BH₂⁶⁺ as an isosceles triangle with an apex of 40°: a lower bound from the local energy of a combination of Slater functions

An electron moves around these fixed nuclei, with positions (x, y, z) in bohr:
  1: charge 5 at (−0.01, 0, 0)
  2: charge 1 at (0.648, 0.239, 0)
  3: charge 1 at (0.648, −0.239, 0)
E is the ground-state energy. In atomic units, without the constant repulsion between the nuclei, H = −∇²/2 + V, where V is the sum over the nuclei of −(charge)/(distance from the nucleus). Write Δ for ∇².
A variational calculation with many Gaussians gives E ≈ −15.404 (computed). The task is to prove a lower bound without a basis set.

Terms that are alike share a coefficient, and are written as sums:
  Σ is over all the nuclei
  Σ_A is over nucleus 1
  Σ_B is over nuclei 2 and 3
  Σ_K is over the pair (2, 3), 0.48 apart
  Σ_L is over the pairs (1, 2) and (1, 3), 0.70 apart
  Σ_T is over the triple (1, 2, 3)
Inside a sum, a, b and d are the electron's distances from the first, second and third nucleus. So |∇a| = 1 and Δa = 2/a, and c = ∇a·∇b is the cosine of the angle between the directions to the two nuclei. Also r² = x² + y² + z².

For a positive function P, which may have cusps but no kink across a surface, the local energy of φ = P is
  W = Hφ/φ = V − ΔP/(2P).
For any state ψ, integration by parts gives ⟨ψ|H − W|ψ⟩ = ∫|∇ψ − ψ∇φ/φ|²/2 ≥ 0, so E ≥ inf W (Barta's inequality). If P is a linear combination of fixed functions, W ≥ a given bound is one linear constraint on the coefficients for each point, so the best bound comes from linear programs, and needs no integrals. Only a few constraints are active. Adding a multiple of f to P changes W at the rate ((V − W)f − Δf/2)/P. The sum of these rates, weighted by the active constraints' Lagrange multipliers, is the rate at which the best bound starts to change, so it gives the coefficient's sign. The exception is an f that outgrows P far away, as a negative coefficient would then make P negative. Limits are for ε → 0⁺. Where W diverges, the constraint is that its leading coefficient is not negative, and the rates are those of that coefficient. The rates use the printed coefficients. Multipliers and optimized values are only computed. The multipliers add up to 1, apart from those where W diverges, and negligible ones are left out. “Proved” means that P > 0 and W ≥ the bound were verified for all configurations by interval arithmetic on boxes, with 1/r as a coordinate far away, and with each pole bounded through its coefficient. Proved bounds are rounded down, and the gaps and their percentages come from the bounds and E as printed.

Far away, W tends to −k²/2 if P falls off as exp(−kr), so the bound can only approach E if k ≤ √(−2E) ≈ 5.55. Start with equal orbitals on all the nuclei, P = Σ(exp(−5a)). At a nucleus, W has a pole with coefficient 5/P minus the charge. For one nucleus of each kind:
  nucleus 1: P ≈ 1.060, coefficient −0.283
  nucleus 2: P ≈ 1.122, coefficient 3.456
A negative pole leaves W unbounded below, so this gives no bound.

Each new term comes from a scan of simple ones, with exponents and constants sized from the variational calculation. Every candidate in turn is added, with all the coefficients roughly optimized, and is set aside if that fails or makes them very large. One of the rest is picked by how close its bound comes to the computed E, with a penalty for a long formula. The other candidates shown are sampled afterwards, favouring those that gain, but leaving out any that beat it or nearly tie. Pairs of the candidates shown are tried too, though some may be skipped. A pair is kept only if it looks clearly better than those tried that include the term picked and have no tiny coefficient. The search also tries dropping a term that it added earlier. These tries are reported only when they are adopted.

Round 1. About 80 candidates are tried for a term βf, including these:
  f = Σ_A(a exp(−10a)), Δf = Σ_A((2/a − 40 + 100a) exp(−10a)).
  f = Σ_A(exp(−5a)/(0.3 + a)), Δf = Σ_A((−10/(a(0.3 + a)) + 25/(0.3 + a) − 2/(a(0.3 + a)²) + 10/(0.3 + a)² + 2/(0.3 + a)³) exp(−5a)).
  f = Σ_A(exp(−5a)), Δf = Σ_A((25 − 10/a) exp(−5a)).
  f = x exp(−5√(0.05 + r²))/(0.05 + r²), Δf = (−25x/((0.05 + r²)√(0.05 + r²)) − 10x/(0.05 + r²)² + 25r²x/(0.05 + r²)² + 25r²x/((0.05 + r²)²√(0.05 + r²)) + 8r²x/(0.05 + r²)³) exp(−5√(0.05 + r²)).
With all the coefficients optimized again:
  f | best β | bound
  Σ_A(a exp(−10a)) | −0.44 | −22
  Σ_A(exp(−5a)/(0.3 + a)) | 0.11 | −21
  Σ_A(exp(−5a)) | no bound
  x exp(−5√(0.05 + r²))/(0.05 + r²) | no bound
Keep Σ_A(exp(−5a)/(0.3 + a)), so that P = Σ(exp(−5a)) + β Σ_A(exp(−5a)/(0.3 + a)).
With β = 0.1, E ≥ −20.8 is proved, which leaves a gap of 5.4 to the computed E.
At the optimum, the active constraint is:
  (1) (0.2, 0, 0), 0.21 from nucleus 1: multiplier 1

Round 2. About 80 candidates are tried for a term γf, including these:
  f = Σ_B(a² exp(−5a)), Δf = Σ_B((6 − 30a + 25a²) exp(−5a)). It outgrows P far away, so γ ≥ 0.
  f = Σ_L(exp(−4a − b)), Δf = Σ_L((−8/a − 2/b + 17 + 8c) exp(−4a − b)).
  f = Σ_L(exp(−2.5a − 5b)), Δf = Σ_L((−5/a − 10/b + 31.25 + 25c) exp(−2.5a − 5b)).
  f = Σ_L(exp(−5a)/(0.3 + b)), Δf = Σ_L((−10/(a(0.3 + b)) + 25/(0.3 + b) − 2/(b(0.3 + b)²) + 10c/(0.3 + b)² + 2/(0.3 + b)³) exp(−5a)).
With all the coefficients optimized again:
  f | rate at (1) | best γ | bound
  Σ_B(a² exp(−5a)) | −0.11 | no gain (meaning under about 1% of what is left to gain)
  Σ_L(exp(−4a − b)) | 8.2 | 0.79 | −17.5
  Σ_L(exp(−2.5a − 5b)) | 1.7 | 2.0 | −19.4
  Σ_L(exp(−5a)/(0.3 + b)) | 16 | 0.40 | −17.3
Keep Σ_L(exp(−5a)/(0.3 + b)), so that P = Σ(exp(−5a)) + β Σ_A(exp(−5a)/(0.3 + a)) + γ Σ_L(exp(−5a)/(0.3 + b)).
With γ = 0.4 and β = 0.1, E ≥ −17.27 is proved, which leaves a gap of 1.9.
At the optimum, the active constraints are:
  (1) (−0.16, 0, 0), 0.15 from nucleus 1: multiplier 0.63
  (2) (0.17, 0, 0.25), 0.31 from nucleus 1: multiplier 0.37

Round 3. So far k = 5. Try other values in P = Σ(exp(−ka)) + β Σ_A(exp(−ka)/(0.3 + a)) + γ Σ_L(exp(−ka)/(0.3 + b)), optimizing the coefficients for each:
  k = 3.9: set aside (meaning that the optimization failed, or made a coefficient far larger)
  k = 4.4: set aside
  k = 4.8: −17.41
  k = 5: −17.26
  k = 5.2: −17.33
  k = 5.5: −18.23
So k stays at 5.

Round 4. About 80 candidates are tried for a term δf, including these:
  f = x² exp(−5√(0.05 + r²))/(0.05 + r²), Δf = (2/(0.05 + r²) − 35x²/((0.05 + r²)√(0.05 + r²)) − 14x²/(0.05 + r²)² + 25r²x²/(0.05 + r²)² + 25r²x²/((0.05 + r²)²√(0.05 + r²)) + 8r²x²/(0.05 + r²)³) exp(−5√(0.05 + r²)).
  f = Σ_A(a exp(−5a)), Δf = Σ_A((2/a − 20 + 25a) exp(−5a)). It outgrows P far away, so δ ≥ 0.
  f = Σ_B(exp(−5a)), Δf = Σ_B((25 − 10/a) exp(−5a)).
  f = Σ_L(exp(−7.5a − 7.5b)), Δf = Σ_L((−15/a − 15/b + 112.5(1 + c)) exp(−7.5a − 7.5b)).
With all the coefficients optimized again:
  f | rates at (1), (2) | weighted sum | best δ | bound
  x² exp(−5√(0.05 + r²))/(0.05 + r²) | 5.6, 0.64 | 3.8 | 0.010 | −17.23
  Σ_A(a exp(−5a)) | −0.66, 0.85 | −0.10 | no gain
  Σ_B(exp(−5a)) | −0.79, −1.2 | −0.94 | −0.86 | −16.31
  Σ_L(exp(−7.5a − 7.5b)) | −0.087, −0.062 | −0.078 | −10 | −17.13
Keep Σ_B(exp(−5a)), so that P = Σ(exp(−5a)) + β Σ_A(exp(−5a)/(0.3 + a)) + γ Σ_L(exp(−5a)/(0.3 + b)) + δ Σ_B(exp(−5a)).
With δ = −0.86, γ = 0.2 and β = 0.009, E ≥ −16.31 is proved, which leaves a gap of 0.91.
At the optimum, the active constraints are:
  (1) (0.38, 0, 0.35), 0.50 from nuclei 2 and 3: multiplier 0.89
  (2) (−0.09, 0, 0), 0.080 from nucleus 1: multiplier 0.11

Round 5. About 80 candidates are tried for a term ηf, including these:
  f = Σ_A(a² exp(−5a)), Δf = Σ_A((6 − 30a + 25a²) exp(−5a)). It outgrows P far away, so η ≥ 0.
  f = Σ_T(exp(−1.7a − 1.7b − 1.7d)).
  f = Σ_K((a − b) exp(−5a) + (b − a) exp(−5b)), Δf = Σ_K((2/a − 2/b − 20 + 10b/a + 25a − 25b + 10c) exp(−5a) + (−2/a + 2/b − 20 + 10a/b − 25a + 25b + 10c) exp(−5b)).
  f = x exp(−10√(0.2 + r²)), Δf = (100r²x/(0.2 + r²) + 10r²x/((0.2 + r²)√(0.2 + r²)) − 50x/√(0.2 + r²)) exp(−10√(0.2 + r²)).
  f = Σ_L((a − b)² exp(−2.5a − 2.5b)), Δf = Σ_L((4(a − b)/a − 5(a − b)²/a − 4(a − b)/b − 5(a − b)²/b + 4(1 − c) + 12.5(1 + c)(a − b)²) exp(−2.5a − 2.5b)).
With all the coefficients optimized again:
  f | rates at (1), (2) | weighted sum | best η | bound
  Σ_A(a² exp(−5a)) | 1.2, −1.6 | 0.89 | 0.26 | −16.19
  Σ_T(exp(−1.7a − 1.7b − 1.7d)) | 3.6, −2.3 | 3.0 | 0.20 | −15.72
  Σ_K((a − b) exp(−5a) + (b − a) exp(−5b)) | 2.8, 0.042 | 2.5 | 0.17 | −16.03
  x exp(−10√(0.2 + r²)) | 0.020, −0.0036 | 0.017 | 6.7 | −16.19
  Σ_L((a − b)² exp(−2.5a − 2.5b)) | −2.2, 0.67 | −1.9 | −0.25 | −15.77
Keep Σ_T(exp(−1.7a − 1.7b − 1.7d)), so that P = Σ(exp(−5a)) + β Σ_A(exp(−5a)/(0.3 + a)) + γ Σ_L(exp(−5a)/(0.3 + b)) + δ Σ_B(exp(−5a)) + η Σ_T(exp(−1.7a − 1.7b − 1.7d)).
With η = 0.2, δ = −0.997, γ = 0.07 and β = 0.014, E ≥ −15.73 is proved, which leaves a gap of 0.33.
At the optimum, the active constraints are:
  (1) (0.16, 0, 0.22), 0.28 from nucleus 1: multiplier 0.59
  (2) (−0.11, 0, 0), 0.10 from nucleus 1: multiplier 0.32
  (3) (0.466, 0.448, 0), 0.28 from nucleus 2: multiplier 0.09

Round 6. About 70 candidates are tried for a term ζf, including these:
  f = Σ_L(ab exp(−5a − 5b)), Δf = Σ_L((2a/b + 2b/a − 10a(2 + c) − 10b(2 + c) + 2c + 50ab(1 + c)) exp(−5a − 5b)).
  f = Σ_L((a + b) exp(−2.5a − 2.5b)), Δf = Σ_L((2/a − 5(a + b)/a + 2/b − 5(a + b)/b − 10(1 + c) + 12.5(1 + c)(a + b)) exp(−2.5a − 2.5b)). It outgrows P far away, so ζ ≥ 0.
  f = Σ_L((b² − a²) exp(−10b)), Δf = Σ_L((20a²/b − 60b − 100a² + 40ac + 100b²) exp(−10b)).
  f = Σ_K(b² exp(−5a) + a² exp(−5b)), Δf = Σ_K((6 − 10b²/a + 25b² − 20bc) exp(−5a) + (6 − 10a²/b + 25a² − 20ac) exp(−5b)). It outgrows P far away, so ζ ≥ 0.
  f = Σ_K(exp(−4a − b) + exp(−a − 4b)), Δf = Σ_K((−8/a − 2/b + 17 + 8c) exp(−4a − b) + (−2/a − 8/b + 17 + 8c) exp(−a − 4b)).
With all the coefficients optimized again:
  f | rates at (1), (2), (3) | weighted sum | best ζ | bound
  Σ_L(ab exp(−5a − 5b)) | 0.10, −0.083, 0.38 | 0.067 | 1.2 | −15.65
  Σ_L((a + b) exp(−2.5a − 2.5b)) | 0.69, −6.0, 18 | 0.11 | no gain
  Σ_L((b² − a²) exp(−10b)) | 0.048, −0.032, 9.5 | 0.87 | no gain
  Σ_K(b² exp(−5a) + a² exp(−5b)) | −0.82, −1.2, 32 | 2.0 | 0.0084 | −15.71
  Σ_K(exp(−4a − b) + exp(−a − 4b)) | −2.8, −2.2, 19 | −0.65 | −0.027 | −15.70
Keep Σ_L(ab exp(−5a − 5b)), so that P = Σ(exp(−5a)) + β Σ_A(exp(−5a)/(0.3 + a)) + γ Σ_L(exp(−5a)/(0.3 + b)) + δ Σ_B(exp(−5a)) + η Σ_T(exp(−1.7a − 1.7b − 1.7d)) + ζ Σ_L(ab exp(−5a − 5b)).
With ζ = 1.2, η = 0.1, δ = −0.99, γ = 0.072 and β = 0.014, E ≥ −15.67 is proved, which leaves a gap of 0.27.

In all, P = Σ(exp(−5a)) + 0.014 Σ_A(exp(−5a)/(0.3 + a)) + 0.072 Σ_L(exp(−5a)/(0.3 + b)) − 0.99 Σ_B(exp(−5a)) + 0.1 Σ_T(exp(−1.7a − 1.7b − 1.7d)) + 1.2 Σ_L(ab exp(−5a − 5b))
gives E ≥ −15.67. The gap is 1.7% of the binding energy, −E.